Testing six moments of three qubits

X, Y, Z are Pauli matrices. Does any state have these means?
  (a) ⟨X₁⟩ = −0.7, ⟨X₃⟩ = 0.5, ⟨X₁X₃⟩ = −0.7, ⟨X₁Z₃⟩ = −0.5, ⟨Y₂Y₃⟩ = −0.3, ⟨X₁Y₂Y₃⟩ = 0.5
  (b) ⟨X₁⟩ = 0.8, ⟨X₃⟩ = 0.8, ⟨X₁X₃⟩ = 0.8, ⟨X₁Z₃⟩ = −0.4, ⟨Y₂Y₃⟩ = 0, ⟨X₁Y₂Y₃⟩ = −0.2
  (c) ⟨X₁⟩ = −0.5, ⟨X₃⟩ = −0.1, ⟨X₁X₃⟩ = 0.4, ⟨X₁Z₃⟩ = 0.5, ⟨Y₂Y₃⟩ = 0.1, ⟨X₁Y₂Y₃⟩ = −0.1
  (d) ⟨X₁⟩ = −0.3, ⟨X₃⟩ = 0.1, ⟨X₁X₃⟩ = −0.5, ⟨X₁Z₃⟩ = −0.4, ⟨Y₂Y₃⟩ = 0.7, ⟨X₁Y₂Y₃⟩ = −0.8

(a) For A = x₁ + x₂·X₁ + x₃·X₁X₃ + x₄·iY₃ + x₅·Y₂Y₃ with real x, every state has ⟨A†A⟩ = xᵀMx ≥ 0. Here Mᵢⱼ is the real part of ⟨Oᵢ†Oⱼ⟩, for the operators O in A:
  M₁₁ = 1; M₁₂ = ⟨X₁⟩; M₁₃ = ⟨X₁X₃⟩; M₁₄ = 0; M₁₅ = ⟨Y₂Y₃⟩
  M₂₂ = 1; M₂₃ = ⟨X₃⟩; M₂₄ = 0; M₂₅ = ⟨X₁Y₂Y₃⟩
  M₃₃ = 1; M₃₄ = −⟨X₁Z₃⟩; M₃₅ = 0
  M₄₄ = 1; M₄₅ = 0
  M₅₅ = 1
With the given numbers, M = [[1, −0.7, −0.7, 0, −0.3], [−0.7, 1, 0.5, 0, 0.5], [−0.7, 0.5, 1, 0.5, 0], [0, 0, 0.5, 1, 0], [−0.3, 0.5, 0, 0, 1]]. No principal 2 × 2 minor is negative. Completing squares,
  10xᵀMx = (5/2)(x₃ + 2x₄)² + (1/10)(−3x₁ + 5x₂ + 10x₅)² + (1/30)(−11x₁ + 15x₂ + 10x₃)² + (1/6)(−4x₁ + 5x₃)² + (12/5)x₁².

No square has a negative coefficient, which proves nothing by itself. But the means are those of 2|↑↑↑⟩ + 2|↑↑↓⟩ + |↑↓↑⟩ + |↑↓↓⟩ − 3|↓↑↑⟩ − |↓↓↓⟩ (with Z = 1 on ↑), of squared norm 20.

(b) With the given numbers, M = [[1, 0.8, 0.8, 0, 0], [0.8, 1, 0.8, 0, −0.2], [0.8, 0.8, 1, 0.4, 0], [0, 0, 0.4, 1, 0], [0, −0.2, 0, 0, 1]]. Completing squares,
  5xᵀMx = (1/5)(2x₃ + 5x₄)² + (1/5)(−x₂ + 5x₅)² + (1/5)(5x₁ + 4x₂ + 4x₃)² + (2/5)(2x₂ + x₃)² + (3/5)x₃².

The means pass, and are those of |↑↑↑⟩ + 2|↑↑↓⟩ + |↑↓↑⟩ + |↑↓↓⟩ + |↓↑↑⟩ + |↓↑↓⟩ + |↓↓↓⟩, of squared norm 10.

(c) With the given numbers, M = [[1, −0.5, 0.4, 0, 0.1], [−0.5, 1, −0.1, 0, −0.1], [0.4, −0.1, 1, −0.5, 0], [0, 0, −0.5, 1, 0], [0.1, −0.1, 0, 0, 1]]. Completing squares,
  10xᵀMx = (5/2)(−x₃ + 2x₄)² + (1/10)(x₁ − x₂ + 10x₅)² + (1/30)(8x₁ − 2x₂ + 15x₃)² + (1/6990)(233x₁ − 131x₂)² + (8518/1165)x₂².

The means pass, and are those of |↑↑↑⟩ − |↑↑↓⟩ − |↑↓↓⟩ + 4|↓↑↓⟩ + |↓↓↓⟩, of squared norm 20.

(d) With the given numbers, M = [[1, −0.3, −0.5, 0, 0.7], [−0.3, 1, 0.1, 0, −0.8], [−0.5, 0.1, 1, 0.4, 0], [0, 0, 0.4, 1, 0], [0.7, −0.8, 0, 0, 1]]. Completing squares,
  10xᵀMx = (2/5)(2x₃ + 5x₄)² + (1/10)(7x₁ − 8x₂ + 10x₅)² + (1/90)(13x₁ + 18x₂ + 5x₃)² + (1/1044)(58x₁ − 103x₃)² − (1183/580)x₃².

The squared forms are independent, so a negative coefficient makes xᵀMx negative for some x, and no state has these means. For example, A = 3 − 2X₁ + 2X₁X₃ − iY₃ − 4Y₂Y₃ demands 34 − 12⟨X₁⟩ + 12⟨X₁X₃⟩ − 24⟨Y₂Y₃⟩ − 8⟨X₃⟩ + 16⟨X₁Y₂Y₃⟩ + 4⟨X₁Z₃⟩ ≥ 0, but 34 − 12·(−0.3) + 12·(−0.5) − 24·0.7 − 8·0.1 + 16·(−0.8) + 4·(−0.4) = −0.4.